Bosons with three-body repulsion on the hexagonal close-packed lattice at filling 2

Each site of the infinite hexagonal close-packed lattice holds any number of bosons, n = b†b. A site has 6 in-plane bonds and 6 interlayer bonds.
H = −Σ_in-plane K_ij − 2 Σ_interlayer K_ij + Σ u_i, with K_ij = b_i†b_j + h.c. and u = −20n(n − 1) + (200/3)n(n − 1)(n − 2).
Bound e, the lowest energy per site at mean density ⟨n⟩ = 2.

Bounds and percentage ranges are rounded outwards (lower ends down, upper ends up). Gaps and other percentages come from the printed numbers.

Anderson's bound writes H as a sum of overlapping cluster Hamiltonians h, each at least its lowest level. Single bonds need no chemical potential here. Each h conserves N = Σ n, so small N can be diagonalized (levels at or near the minimum are rounded down, to certified floors). For the tail of large N, h is bounded by a sum of one-site floors, since ±K_ij ≤ n_i + n_j.
An in-plane bond has h = −K₁₂ + (1/18)(u₁ + u₂). On |2, 2⟩, |3, 1⟩, |4, 0⟩ (symmetrized) it is [−40/9, −2√3, 0; −2√3, 140/9, −2; 0, −2, 680/9]. For N = 0…4 the lowest levels are 0, −1, −3.399, −4.373, −5.0289. For whole n the floor is (100/27)n³ − (110/9)n² + (203/27)n ≥ 20n − 427/9 on each end, so h ≥ 20N − 854/9, which is at least 5.1111 from N = 5 on.
An interlayer bond has 2 times the h of an in-plane bond.
So e ≥ 3 × (−5.0289) + 3 × (−10.0578) ≥ −45.261.

Trial states bound e from above. The best Gutzwiller product of one-site states that was found has n = 2. On-site energy −40 and hopping 0 give e ≤ −40.000. Products of clusters of 2 sites, holding 1/6 of the interlayer bonds, give −40.066. Those of 3 sites, holding 1/9 of the in-plane bonds and 2/9 of the interlayer bonds, give −40.101. Those of 4 sites, holding 1/12 of the in-plane bonds and 1/3 of the interlayer bonds, give −40.144. A pair gas starts from n = 2 everywhere, with energy −40. Exciting a bond to (|3, 1⟩ + |1, 3⟩)/√2 costs Δ = 360, with matrix element τ = 2√3 and 4√3 on in-plane and interlayer bonds. Let ψ be the square root of a distribution that excites disjoint bonds with weight y² each, y = 0.0096 and 0.019. As ψ ≥ 0 and no off-diagonal element of H is positive, other hops can be dropped, and a bond that is excited with probability w adds at most w(Δ − 2τ/y). The monomer–dimer recursion gives w ≥ 0.00009167 and 0.0003591. With 3 and 3 bonds per site that adds at most −0.497, so e ≤ −40.497.

In the table, a cluster's bonds first have equal weights within a class, each with its share of its ends. Then each u, n and bond gets its own weight. The chemical potential is optimized for every entry. Sectors up to the listed N are certified one by one, on symmetric states, which hold the lowest level by Perron–Frobenius. A 4-clique is four mutually bonded sites. Gaps from the reweighted bounds to −40.497 are relative to T = 0.984, the size of the retained hopping energy in the pair gas.
clusters | sites | N ≤ | states in the largest sector | e ≥ (equal) | e ≥ (reweighted) | gap | seconds
bonds | 2, 2 | 24 | 13 | −45.260 | −45.260 | 484% | 0.1
triangles | 3, 3, 3 | 9 | 30 | −43.273 | −43.018 | 256% | 0.2
4-cliques | 4 | 12 | 102 | −42.203 | −42.129 | 166% | 0.1

Once averaged over the lattice's symmetries, a state has the same ⟨n⟩, ⟨u⟩ and ⟨K⟩ throughout each class, and reweighting exploits that. The optimum of the equally weighted 4-cliques has these uncertified averages:
part | averages | its best share of the class's u or K
α: 1 site of degree 3 | ⟨n⟩ = 2.00, ⟨u⟩ = −37.10 | 0.46
β: 3 sites of degree 3 | ⟨n⟩ = 2.00, ⟨u⟩ = −37.70 | 0.54
3 interlayer bonds α–β | ⟨K⟩ = 0.57 | 1.00
3 in-plane bonds β–β | ⟨K⟩ = 0.43 | 1.00
After reweighting, ⟨u⟩ = −37.52 on sites, ⟨K⟩ = 0.51 on interlayer bonds and ⟨K⟩ = 0.51 on in-plane bonds. Leaving the weights of n or of u unoptimized gives −42.138 or −42.195. With all weights free, also making equivalent sites agree on every P(n) up to n = 5 adds nothing visible. At the reweighted optimum (−42.129) the 4-site cluster has N = 8. Thus −42.129 ≤ e ≤ −40.497, and the Gutzwiller bound is too high by 50% to 217% of T.

With the hopping scaled by s, using reweighted 4-cliques (the Gutzwiller bound stays at −40):
s | e ≥
1/4 | −40.118
1/2 | −40.490
3/4 | −41.149
5/4 | −43.463
3/2 | −45.182
2 | −49.866
As e is concave in s, the true hopping energy at s = 1 is at least (−49.866 + 40.497)/1 = −9.369 and at most (−40.497 + 40.118)/0.75 < −0.505.